The transverse-field Ising model on a tube of 4 stacked triangles, at Γ = 1

With Pauli matrices on 12 sites, H = C − Γ Σ Xᵢ and C = Σ J ZᵢZⱼ over 21 bonds:
J = 2 on 1–2, 1–3, 5–8, 6–9, 10–11, 10–12
J = 1 on 1–4, 2–3, 3–6, 4–5, 4–6, 4–7, 5–6, 7–8, 7–9, 7–10, 8–9, 9–12, 11–12
J = −1 on 2–5, 8–11
Bound the lowest energy E₀.

Bounds are rounded outwards (lower ones down, upper ones up), and the values g(b) are rounded down before they are summed. Errors come from the printed bounds.

C is least, −19, in 2 configurations, such as {2,3,4,5,9,10} down, which frustrates 2–3, 4–5, 7–8, 11–12. So −19 − 12×1 = −31 ≤ E₀ ≤ −19. Give each site half of its bonds' energy, of size at most ½Σ|J|. Xᵢ anticommutes with that, so E₀ ≥ −6×√(1² + 2²) − 6×√(1² + 2.5²) ≥ −29.572. That ignores frustration. Sharing out only 0.45C, and bounding the rest by C's minimum, E₀ ≥ −0.55×19 − 6×√(1² + 0.9²) − 6×√(1² + 1.125²) ≥ −27.554.

No off-diagonal element is positive, so E₀ ≥ min Hψ/ψ over configurations, for any ψ > 0 (Barta). Take ψ = r^(C/2) with r = 0.714. If flipping site i raises C by 2bᵢ, then Hψ/ψ = Σ g(bᵢ) with g(b) = −b/2 − 0.714ᵇ, which is at least −2.686 at b = 5, −2.26 at 4, −1.864 at 3, −1.51 at 2, −1.214 at 1, −1 at 0, −0.901 at −1, −0.962 at −2, −1.248 at −3, −1.848 at −4, −2.89 at −5. The worst configuration at 8 of the 21 values of C:
C | configurations | down spins of the worst | Hψ/ψ
−19 | 2 | {2,3,4,5,9,10} | 4g(5) + 2g(3) + 6g(2) ≥ −23.532
−15 | 22 | {2,3,5,9,10} | 3g(5) + 3g(3) + 4g(2) + g(0) + g(−2) ≥ −21.652
−13 | 60 | {2,3,4,9,10} | 3g(5) + g(4) + g(3) + 4g(2) + g(0) + g(−1) + g(−3) ≥ −21.371
−3 | 496 | {1,6,8} | 2g(5) + 2g(3) + 2g(2) + g(1) + g(0) + g(−2) + 2g(−4) + g(−5) ≥ −21.882
3 | 440 | {1,10} | 2g(5) + 2g(2) + 2g(0) + 2g(−2) + 2g(−3) + 2g(−5) ≥ −20.592
11 | 98 | {1,3…10} | g(3) + 2g(2) + g(0) + g(−1) + g(−2) + g(−3) + 2g(−4) + 3g(−5) ≥ −21.361
19 | 8 | {2} | g(2) + g(−1) + 2g(−2) + g(−3) + 3g(−4) + 4g(−5) ≥ −22.687
23 | 2 | {} | 2g(−2) + 2g(−3) + 4g(−4) + 4g(−5) ≥ −23.372
The other 13 values of C give at least −22.312, so Barta's bound is E₀ ≥ −23.532.

The eigenvector certifies −21.24898 ≤ E₀ ≤ −21.24897. It has mean X ≈ 0.38, and weight ≈ 0.61 on the 2 minima of C. Optimized Barta and Rayleigh bounds, with sizes counted after symmetry, and errors from that upper end relative to the 2.24897 that it gains below −19:
  log ψ ∝ C (1 parameter): −23.520 (101%) and −20.225 (46%)
  a weight per bond (12 parameters, 0.1 s): −22.006 (34%) and −20.777 (21%)
  + ZᵢZⱼ at distance 2 (24 parameters, 0.3 s): −21.516 (12%) and −21.124 (5.6%)
  + all ZᵢZⱼ (36 parameters, 0.2 s): −21.442 (8.6%) and −21.184 (2.9%)
  + any function of each bᵢ (47 parameters, 0.8 s): −21.331 (3.6%) and −21.225 (1.1%)
Minimizing ⟨H⟩ subject only to ⟨O†O⟩ ≥ 0 needs no enumeration. It gives −21.852 (27%; 114 moments) with O spanned by 1 and single Paulis, −21.791 (24%; 297 moments) with bond ZZ too and −21.274 (1.1%; 2258 moments, 5 s) with all bond strings.

The two simple lower bounds at other fields, each retuned, with wC shared out among the sites and the rest bounded by C's minimum:
Γ | w | anticommutation ≥ | r | Barta ≥ | E₀ ≤
0.25 | 0.1 | −21.15 | 0.53 | −19.54 | −19.13
3 | 1 | −45.07 | 0.8606 | −41.83 | −38.99
10 | 1 | −123.04 | 0.9522 | −121.99 | −120.94